The equation of state of the spinless t–V model on the chain of linked triangles

Spinless fermions move on an infinite one-dimensional lattice with sites A, B and C in each cell. Each cell's bonds, with the far end's cell offset in brackets, are of three types:
  α (in triangles): A–B, B–C, with t = 1, V = 0.5
  β (in triangles): A–C, with t = 1, V = 0.5
  γ (links): C–A(1), with t = 0.5, V = 0.25
Coordination numbers are 3 for A and C, and 2 for B.

  H = Σ_bonds [−t T_ij + V n_i n_j],

with T_ij = c†_i c_j + h.c. and n_i = c†_i c_i. Let e(n) be the ground-state energy per site at n fermions per site. What do bounds on it prove about the chemical potential, the charge gap at n = 1/3 and phase separation?

Bounds are rounded outwards (lower ones down, upper ones up), the lines' intercepts down, trial values Φ up and the exact e(1) in the safe direction; a tiny safety margin can shift even round values. Percentages come from the printed numbers.

Lower bounds come from Anderson's argument. In a symmetry-averaged state equivalent terms have equal means, so one cell of H − μ Σ n_i has the same mean as any cluster operator h with the same total coefficient for each type of term. That mean is at least the lowest level of h over all particle numbers. The equivalent sites are A ~ C. The coefficients are optimized on the sites A0 B0 C0 A1 B1 C1, and then on A0 B0 C0 A1 B1 C1 A2 B2 C2 A3 B3 C3 A4, in 3 s a point. Sites are named by position, so B1 is site B of cell 1. Upper bounds are from matrix-product states of bond dimension up to 56. The gap between the two is given relative to the energy that the upper bound gains over uncorrelated sites, filled at random.

At n = 1/3, with sites numbered from 1 as listed, the coefficients on six sites, at μ = −0.59, round to
  h = 0.28(T_12 + T_56)/2 − 2.28(T_23 + T_45)/2 − (T_13 + T_46)/2 − 0.5 T_34 + 0.82(n_1 n_2 + n_5 n_6)/2 + 0.18(n_2 n_3 + n_4 n_5)/2 + 0.5(n_1 n_3 + n_4 n_6)/2 + 0.25 n_3 n_4 − 0.63(n_1 + n_6)/2 + 1.81(n_3 + n_4)/2 + 0.59(n_2 + n_5)/2.
With 0, 1, 2, … fermions the lowest levels are about 0.00, −0.91, −1.432, −1.412, −1.33, 0.73, 3.52. The proved minimum gives e ≥ [−1.4320 − 0.59]/3 = −0.6740.

The table's other lower bounds, including all those on 13 sites, come from separate certificates that are not shown. Unless stated otherwise, what follows uses the better lower bound in each row. Each certificate holds at every density, as a line of slope μ below e(n).
n | lower bound, 6 sites | lower bound, 13 sites | upper bound | uncorrelated sites | gap | the better bound's line
1/9 | −0.2613 | −0.2573 | −0.2555 | 0.0072 | 0.69% | −0.0116 − 2.212n
1/6 | −0.3918 | −0.3763 | −0.3731 | 0.0162 | 0.82% | −0.0418 − 2.007n
1/3 | −0.6740 | −0.6686 | −0.6685 | 0.0648 | 0.014% | −0.6 − 0.206n
4/9 | −0.5535 | −0.5479 | −0.5445 | 0.1152 | 0.52% | −1.0951 + 1.231n
1/2 | −0.4849 | −0.4751 | −0.4722 | 0.1458 | 0.47% | −1.1666 + 1.383n
2/3 | −0.2231 | −0.2177 | −0.2168 | 0.2593 | 0.19% | −1.3191 + 1.652n
7/9 | −0.0031 | 0.0095 | 0.0131 | 0.3529 | 1.1% | −1.7437 + 2.254n
5/6 | 0.1249 | 0.1398 | 0.1425 | 0.4051 | 1.0% | −1.8844 + 2.429n
8/9 | 0.2777 | 0.2814 | 0.2830 | 0.4609 | 0.90% | −2.052 + 2.625n
Exactly, e(0) = 0 and e(1) = 7/12.

Since e is convex, its slopes on either side of n lie between those of any chords to a lower and a higher density. The best chords give:
  n = 1/9: μ ≥ (−0.2573 − 0)/(1/9) ≥ −2.32 and μ ≤ (−0.3731 + 0.2573)/(1/18) ≤ −2.08
  n = 1/6: μ ≥ (−0.3763 + 0.2555)/(1/18) ≥ −2.18 and μ ≤ (−0.6685 + 0.3763)/(1/6) ≤ −1.75
  n = 1/3: μ ≥ (−0.6686 + 0.3731)/(1/6) ≥ −1.78 and μ ≤ (−0.5445 + 0.6686)/(1/9) ≤ 1.12
  n = 4/9: μ ≥ (−0.5479 + 0.6685)/(1/9) ≥ 1.08 and μ ≤ (−0.4722 + 0.5479)/(1/18) ≤ 1.37
  n = 1/2: μ ≥ (−0.4751 + 0.5445)/(1/18) ≥ 1.24 and μ ≤ (−0.2168 + 0.4751)/(1/6) ≤ 1.55
  n = 2/3: μ ≥ (−0.2177 + 0.4722)/(1/6) ≥ 1.52 and μ ≤ (0.0131 + 0.2177)/(1/9) ≤ 2.08
  n = 7/9: μ ≥ (0.0095 + 0.2168)/(1/9) ≥ 2.03 and μ ≤ (0.1425 − 0.0095)/(1/18) ≤ 2.40
  n = 5/6: μ ≥ (0.1398 − 0.0131)/(1/18) ≥ 2.28 and μ ≤ (0.2830 − 0.1398)/(1/18) ≤ 2.58
  n = 8/9: μ ≥ (0.2814 − 0.1425)/(1/18) ≥ 2.50 and μ ≤ (0.5834 − 0.2814)/(1/9) ≤ 2.72
The charge gap at n = 1/3, the jump of the slope, is at most 1.12 + 1.78 = 2.9. Chords cannot show that it is positive.

If two densities coexist, e is linear between them. That rules out these pairs, and any that enclose them:
  0 and 1/6: mixed with weights 1/3 and 2/3, they have energy at least −0.2509, but e(1/9) ≤ −0.2555;
  1/9 and 1/3: mixed with weights 3/4 and 1/4, they have energy at least −0.3602, but e(1/6) ≤ −0.3731;
  1/6 and 4/9: mixed with weights 2/5 and 3/5, they have energy at least −0.4793, but e(1/3) ≤ −0.6685;
  1/3 and 1/2: mixed with weights 1/3 and 2/3, they have energy at least −0.5396, but e(4/9) ≤ −0.5445;
  4/9 and 2/3: mixed with weights 3/4 and 1/4, they have energy at least −0.4654, but e(1/2) ≤ −0.4722;
  1/2 and 7/9: mixed with weights 2/5 and 3/5, they have energy at least −0.1844, but e(2/3) ≤ −0.2168;
  2/3 and 5/6: mixed with weights 1/3 and 2/3, they have energy at least 0.0206, but e(7/9) ≤ 0.0131;
  7/9 and 8/9: mixed with weights 1/2 and 1/2, they have energy at least 0.1454, but e(5/6) ≤ 0.1425;
  5/6 and 1: mixed with weights 2/3 and 1/3, they have energy at least 0.2876, but e(8/9) ≤ 0.2830.

At a given μ the density minimizes e − μn. A line a + sn and a trial value Φ of e − μn then require a + (s − μ)n ≤ Φ.
  At μ = −1 the state with n = 1/3 reaches −0.3351, so n ≥ (−0.3351 + 0.0418)/(−2.007 + 1) ≥ 0.29 and n ≤ (−0.3351 + 0.6000)/(−0.206 + 1) ≤ 0.34.
  At μ = −0.5 the state with n = 1/3 reaches −0.5018, so n ≥ (−0.5018 + 0.0418)/(−2.007 + 0.5) ≥ 0.30 and n ≤ (−0.5018 + 0.6000)/(−0.206 + 0.5) ≤ 0.34.
  At μ = 0.5 the state with n = 1/3 reaches −0.8351, so n ≥ (−0.8351 + 0.6000)/(−0.206 − 0.5) ≥ 0.33 and n ≤ (−0.8351 + 1.0951)/(1.231 − 0.5) ≤ 0.36.
  At μ = 1.5 the state with n = 1/2 reaches −1.2222, so n ≥ (−1.2222 + 1.1666)/(1.383 − 1.5) ≥ 0.47 and n ≤ (−1.2222 + 1.3191)/(1.652 − 1.5) ≤ 0.64.